Pairing of 8 active neutrons in the orbits above ⁴⁰Ca: quasi-spin bounds

Above a frozen core, the model keeps four levels (f7/2, p3/2, p1/2, f5/2) at ε = 0, 2.1, 4, 6.5 MeV, with room for Ω = 4, 2, 1, 3 time-reversed pairs. All 8 neutrons are paired (seniority 0). With p_j pairs in level j, and S₊ = Σ S_j₊ creating a pair in any state,
H = 4.2 p₂ + 8 p₃ + 13 p₄ − G S₊S₋, G = 1.5 MeV.
Bound the lowest energy E in this sector.

Bounds are rounded outwards (lower ones down, upper ones up), and the terms that go into them to the safe side. Gaps come from the printed numbers, unless stated otherwise.

The levels are quasi-spins 2, 1, 1/2, 3/2, with S_j₊S_j₋ = p_j(Ω_j − p_j + 1). The Fermi sea p = (4, 0, 0, 0) gives E ≤ 0 − 1.5·(4·1) = −6. The total quasi-spin is ≤ 5, so its Casimir gives S₊S₋ ≤ 4·7 = 28 and E ≥ 0 − 1.5·28 = −42. The state φ that attains 28 fills each level to 2/5, and has energy (2/5)·55.4 − 42 ≤ −19.84.

Cauchy–Schwarz. With weights w = 0.42, 0.24, 0.11, 0.23 of sum 1, S₊S₋ ≤ Σ S_j₊S_j₋/w_j, so H ≥ Σ f_j(p_j) with convex f_j:
f₁ = −(1.5/0.42) p(5 − p), increments −14.29, −7.14, 0, 7.14
f₂ = 4.2 p − (1.5/0.24) p(3 − p), increments −8.30, 4.20
f₃ = 8 p − (1.5/0.11) p(2 − p), increments −5.64
f₄ = 13 p − (1.5/0.23) p(4 − p), increments −6.57, 6.48, 19.52
The 4 smallest increments end at −6.57 (next: −5.64) and give p = (2, 1, 0, 1), so E ≥ −21.429 − 8.3 + 0 − 6.566 ≥ −36.30.

Schur complement. The state φ draws 4 of 10 places without replacement, so its energy variance is (4·6/9)·[606.28/10 − (55.4/10)²] ≤ 79.831. Orthogonal to φ the quasi-spin is ≤ 4, so S₊S₋ ≤ 3·6 and H ≥ 0 − 1.5·18 = −27. The lower root of (−19.84 − E)(−27 − E) = 79.831 gives E ≥ −33.05.

Barta. No off-diagonal element of H is positive, so E is at least the least local energy Hψ/ψ of any ψ > 0. With the amplitude Π x_j^p_j on each placement of the 4 pairs, Hψ/ψ = Σ 2ε_j p_j − G[4 + (Σ p_j/x_j)(Σ (Ω_j − p_j) x_j)]. For x = 1, 0.71, 0.58, 0.46, the five lowest of the 20 fillings p and the highest are
(4, 0, 0, 0): 0 − 1.5·(4 + 4·3.38) ≥ −26.28
(2, 2, 0, 0): 8.4 − 1.5·(4 + 4.817·3.96) ≥ −26.22
(0, 2, 1, 1): 29.4 − 1.5·(4 + 6.715·4.92) ≥ −26.16
(3, 1, 0, 0): 4.2 − 1.5·(4 + 4.4085·3.67) ≥ −26.07
(0, 0, 1, 3): 47 − 1.5·(4 + 8.246·5.42) ≥ −26.04
(2, 0, 0, 2): 26 − 1.5·(4 + 6.348·4.46) ≥ −22.47
So E ≥ −26.28.

Two-level pieces. Write H as a sum of three pieces, each with one step of the spectrum and a share of G, so that E is at least the sum of their minima. With q pairs above level k, a piece is tridiagonal in q, for two quasi-spins that Perron–Frobenius makes maximal.
k | piece | quasi-spins | q | lowest ≥
1 | 4.2 q − 0.57 S₊S₋ | 2, 3 | 0 to 4 | −7.929
2 | 3.8 q − 0.45 S₊S₋ | 3, 2 | 0 to 4 | −8.433
3 | 5 q − 0.48 S₊S₋ | 7/2, 3/2 | 0 to 3 | −9.869
Piece 1 has diagonal (−2.28, −2.64, −0.72, 3.48, 9.96) and off-diagonal −0.57·(√24, √60, √72, √48). Shifted by 7.929, its pivots are 5.65, 3.91, 2.22, 0.879, 0.15 > 0.
Piece 2 has diagonal (−5.4, −3.4, 0.4, 6, 13.4) and off-diagonal −0.45·(√48, √72, √60, √24). Shifted by 8.433, its pivots are 3.03, 1.83, 0.858, 0.275, 4.2 > 0.
Piece 3 has diagonal (−7.68, −3.64, 2.32, 10.2) and off-diagonal −0.48·(√48, √60, 6). Shifted by 9.869, its pivots are 2.19, 1.18, 0.442, 1.3 > 0.
Summing all three, E ≥ −26.24.

The projected BCS state (S₁₊ + 0.74 S₂₊ + 0.57 S₃₊ + 0.42 S₄₊)⁴|0⟩/4! has a squared norm of about 20.3, the t⁴ coefficient of (1 + t)⁴ (1 + 0.5476 t)² (1 + 0.3249 t) (1 + 0.1764 t)³. It has ⟨p⟩ ≈ 2.36, 0.840, 0.287, 0.516 and, from unrounded values, Σ 2ε_j⟨p_j⟩ ≤ 12.5373 and ⟨S₊S₋⟩ ≥ 24.92582, so E ≤ 12.5373 − 1.5·24.92582 ≤ −24.851. Barta's least and greatest local energies Hψ/ψ for a converged ψ > 0 (20 components, 10 ms) give −24.863 ≤ E ≤ −24.862, with ⟨p⟩ ≈ 2.36, 0.833, 0.284, 0.522. That upper bound is a gain of 18.862 MeV on the sea, of which this projected state misses 0.058%.

The column G = 1.5 gives the gap from each lower bound above to −24.862, as a share of that gain. The other two use their own gains, and retuned, unrounded bounds.
method | G = 0.375 | G = 1.5 | G = 6 | time
Casimir | 1000% | 91% | 17% | <1 ms
Cauchy–Schwarz | 26% | 61% | 45% | 40 ms
Schur | 984% | 43% | 0.56% | <1 ms
Barta | 112% | 7.5% | 0.42% | 20 ms
two-level pieces | 121% | 7.3% | 0.31% | 20 ms